A Landau-level droplet of seven bosons at L = 20 with contact repulsion: bounds from smaller clusters

Seven bosons in the plane are restricted to one Landau level, with orbitals of angular momentum 0, 1, 2, … and total angular momentum L = 20, which leaves 364 states. A pair of relative angular momentum m (even) has the energy V_m = 1 at m = 0 and 0 beyond. Bound the least interaction energy E.

Bounds are rounded outwards (lower ones down, upper ones up), the certificate's constant down, and the first term of each S(x) up. Gaps come from the printed numbers.

The energy is Σ V_m n_m, where n_m ≥ 0 is the mean number of pairs with that m, so conditions on the n_m bound it from below. The m of the 21 pairs sum to 7/2 times the part of L that isn't in the centre of mass, so Σ m n_m ≤ 7·20/2 = 70, a mean m ≤ 10/3. That allows n₂ = 21, so it gives only E ≥ 0.

The guiding-centre structure factor at wave number √x is a mean square. Averaged over directions, that says S(x) = 3.5 exp(x/2) + Σ n_m L_m(x) ≥ 0, with Laguerre's L_m. With the first term rounded up, that optimum has S(1.5) ≈ 7.41 + 21·(−0.875) ≈ −11.0. Imposing it at 19 points up to x = 5 gives 1.37, at n₀ ≈ 1.37, n₂ ≈ 13.78, n₆ ≈ 2.17 and n₈ ≈ 3.68 (rounded afterwards). The rounded certificate is V_m ≥ 0.5218 − 0.0925 m + 0.415 L_m(1.2) + 0.0625 L_m(1.5) for m = 0, 2, …, 20, so E ≥ 21·0.5218 − 0.0925·70 − 0.415·6.38 − 0.0625·7.41 ≥ 1.37.

Clusters give another bound. Let e_k(M) be the least energy of k particles with angular momentum M. Any k of the seven have the same energy per pair as the whole, and a mean internal M ≤ 20(k − 1)/6, so the lower convex hull of e_k over all M ≤ 20 bounds that energy. Only M near the mean are listed, but the hull also takes in the others, bounded by diagonalization or by the hull for k − 1.
k = 3, mean M ≤ 20/3: the bound on e₃(6) is already 0, so there is no gain.
k = 4, mean M ≤ 10: for M = 5 to 15, e₄ ≥ 1.9999, 1.3818, 1.3749, 0.6635, 0.6635, 0.6635, 0.6635, 0, 0, 0, 0. The hull rests on M = 8 and 12, so E ≥ (21/6)·[(1/2)·0.6635 + (1/2)·0] ≥ 1.16.
k = 5, mean M ≤ 40/3: for M = 9 to 18, e₅ ≥ 2.2579, 1.8005, 1.8005, 1.2296, 1.2296, 1.2296, 0.6294, 0.6294, 0.6294, 0.6294. The hull rests on M = 12 and 15, so E ≥ (21/10)·[(5/9)·1.2296 + (4/9)·0.6294] ≥ 2.02.
k = 6, mean M ≤ 50/3: for M = 12 to 20, e₆ ≥ 3.1281, 3.1281, 2.6938, 2.1429, 2.1429, 2.1429, 1.7095, 1.7095, 1.1409. The hull rests on M = 15 and 20, so E ≥ (21/15)·[(2/3)·2.1429 + (1/3)·1.1409] ≥ 2.53.

From above, the best single configuration, in the orbitals 0² 4⁵ (exponents are occupations), has n₀, n₂, …, n₁₄ ≈ 4.98, 9.06, 2.66, 1.56, 2.73, 0, 0, 0 and, from all its unrounded n_m, E ≤ 4.99. Diagonalization gives 2.97, 10.05, 2.33, 3.11, 1.94, 0.43, 0.17, 0.01 and E ≤ 2.97.
bound | largest matrix | E ≥ | gap/2.97 | time
pairs | 1 | 0.00 | 100% | –
pairs and S(x) | 1 | 1.37 | 54% | 2 ms
k = 3 | 16 | 0.00 | 100% | 10 ms
k = 4 | 54 | 1.16 | 61% | 20 ms
k = 5 | 141 | 2.02 | 32% | 30 ms
k = 6 | 282 | 2.53 | 15% | 50 ms

For L = 17 to 22, the best of these methods, rerun at each L, put E in [3.38, 3.99], [3.00, 3.42], [2.83, 3.42], [2.53, 2.97], [2.29, 2.97], [2.06, 2.60].